Free energy of the spin-½ XXZ model on the medial trellis lattice with two types of bond at T = 5

The infinite medial trellis lattice has sites A to E in each cell (x,y). With a bare letter meaning cell 0, the bonds of type 1 are the translates of A–B, A–B(1,0), B–C, B–C(−1,0), D–E and D–E(−1,0); those of type 2 are the translates of A–D(1,−1), A–E(0,−1), C–D and C–E. Each site has Pauli matrices X, Y, Z, and H is the sum of −XᵢXⱼ − YᵢYⱼ − 2 ZᵢZⱼ over bonds of type 1 and −(1/2) XᵢXⱼ − (1/2) YᵢYⱼ − ZᵢZⱼ over bonds of type 2. Bound f = −T ln tr e^(−H/T) per site.

Bounds are rounded outwards (lower ones down, upper ones up). Gaps and their scale Δ come from the printed numbers, and Δ is rounded up.

Cover the lattice with copies of a tile of N sites. The product of their Gibbs states gives Nf ≤ −T ln tr e^(−H_tile/T) + ⟨cut bonds⟩ (Gibbs–Bogoliubov). For a lower bound, put bonds related by H's symmetries in one class, and divide each coupling in the tile by the share of its class that the tiles keep. H is then the mean of that tiling's symmetric images, and as f is concave in H, Nf is at least the scaled tile's free energy.

The tile 1 = A, 2 = B, 3 = C, 4 = D, 5 = E has these levels, with Sᶻ = ΣZᵢ/2.
Sᶻ = ±1/2: −4.582, −4.495, −1.989, −0.172, 0.151, 6 − 2√3, 4, 4.727, 6.360, 6 + 2√3
Sᶻ = ±3/2: on ↑↑↑↑↓, ↑↑↑↓↑, ↑↑↓↑↑, ↑↓↑↑↑, ↓↑↑↑↑, [−2, −2, −1, 0, 0; −2, −2, −1, 0, 0; −1, −1, 0, −2, 0; 0, 0, −2, 0, −2; 0, 0, 0, −2, −4] gives −5.055, −4.393, −1.021, 0, 2.470
Sᶻ = ±5/2: −8
With them unrounded, the trace is 2e^(8/5) + 2e^(1.01) + 2e^(0.92) + 2e^(0.90) + 2e^(0.88) + … ≈ 46.536, and the cut bonds average zero, so f ≤ −3.8402. Scaling 1–2, 2–3, 3–4, 3–5, 4–5 by 2 makes the trace 2e^(16/5) + 2e^(2.02) + 2e^(1.83) + 2e^(1.80) + 2e^(1.76) + … ≈ 116.19, so f ≥ −4.7553.

These are the bounds from the tiles found to keep the most squared coupling, with times that leave out that search.
N | bonds kept | f ≥ | f ≤ | time
5 | 5 of 10 | −4.7553 | −3.8402 | 0.01 s
10 | 13 of 20 | −4.5023 | −3.9947 | 0.1 s

Now order the sites by y, then x, then letter. Give each a shield, a few earlier sites, and let h be its bonds to earlier sites. By strong subadditivity, f is at least the mean over sites of ⟨h⟩ − T[S(site and shield) − S(shield)]. Each term alone is at least −T ln λmax(R), where R is e^(−h/T) traced over the site.
A has the earlier neighbours D(1,−1), E(0,−1), and R has eigenvalues 2.000, 2.071, 2.193 (×2). Its shield then grows by A(−1,0), C(−1,0), D(2,−1).
B has the earlier neighbours A, C(−1,0), A(−1,0), and R has eigenvalues 2.216 (×4), 2.621 (×2), 3.760 (×2). Its shield then grows by E(−1,0), D(2,−1).
C has the earlier neighbour B, and R = 2.216. Its shield then grows by A, E(−1,0), D(2,−1), E(1,−1).
D has the earlier neighbours C, E(−1,0), and R has eigenvalues 2.051, 2.185, 2.437 (×2). Its shield then grows by D(−1,0), E(−2,0), A.
E has the earlier neighbours D, C, and R has eigenvalues 2.051, 2.185, 2.437 (×2). Its shield then grows by A, E(−1,0), D(2,−1).
So −ln(2.193 × 3.760 × 2.216 × 2.437 × 2.437) gives f ≥ −4.69. The Markov entropy decomposition instead minimizes that mean over density matrices that agree wherever their images under H's symmetries overlap, with shields grown to k sites. Its gap to the best tiling's f ≤ −3.9947 is given relative to Δ = 0.779, the most that the best lower bound lets f lie below −T ln 2.
k | unknown averages | f ≥ | gap/Δ | time
1 | 25 | −4.4782 | 62% | 0.2 s
2 | 25 | −4.3906 | 51% | 0.2 s
3 | 76 | −4.3487 | 45% | 0.3 s
4 | 304 | −4.2735 | 36% | 0.6 s
5 | 1260 | −4.2444 | 32% | 4 s

These are some uncertified averages in the density matrices that attain those bounds.
average | k = 1 | k = 2 | k = 5
⟨XX⟩ on A, B | 0.078 | 0.097 | 0.101
⟨ZZ⟩ on A, B | 0.607 | 0.543 | 0.421
⟨XX⟩ on D, E | 0.111 | 0.111 | 0.106
⟨ZZ⟩ on D, E | 0.416 | 0.416 | 0.393
⟨XX⟩ on A, D(1,−1) | 0.082 | 0.082 | 0.076
⟨ZZ⟩ on A, D(1,−1) | 0.343 | 0.343 | 0.299
⟨ZZ⟩ on A, C(−1,0) | 0.891 | 0.643 | 0.243
⟨ZZ⟩ on A, A(−1,0) | 0.891 | 0.643 | 0.233
⟨ZZ⟩ on C(−1,0), A(−1,0) | 0.891 | 0.436 | 0.299

With translations as the only lattice symmetry, k = 3 gives −4.3867. For comparison, the high-temperature series −T ln 2 − (21/5)T⁻¹ + (8/5)T⁻² + (883/120)T⁻³ is no bound. It is set beside the bounds on f here.
T | k = 3 ≥ | tiles ≤ | series
20 | −14.092 | −14.009 | −14.068
10 | −7.383 | −7.214 | −7.328
5 | −4.349 | −3.994 | −4.183
5/2 | −3.341 | −2.661 | −2.686
5/4 | −3.204 | −2.306 | 0.565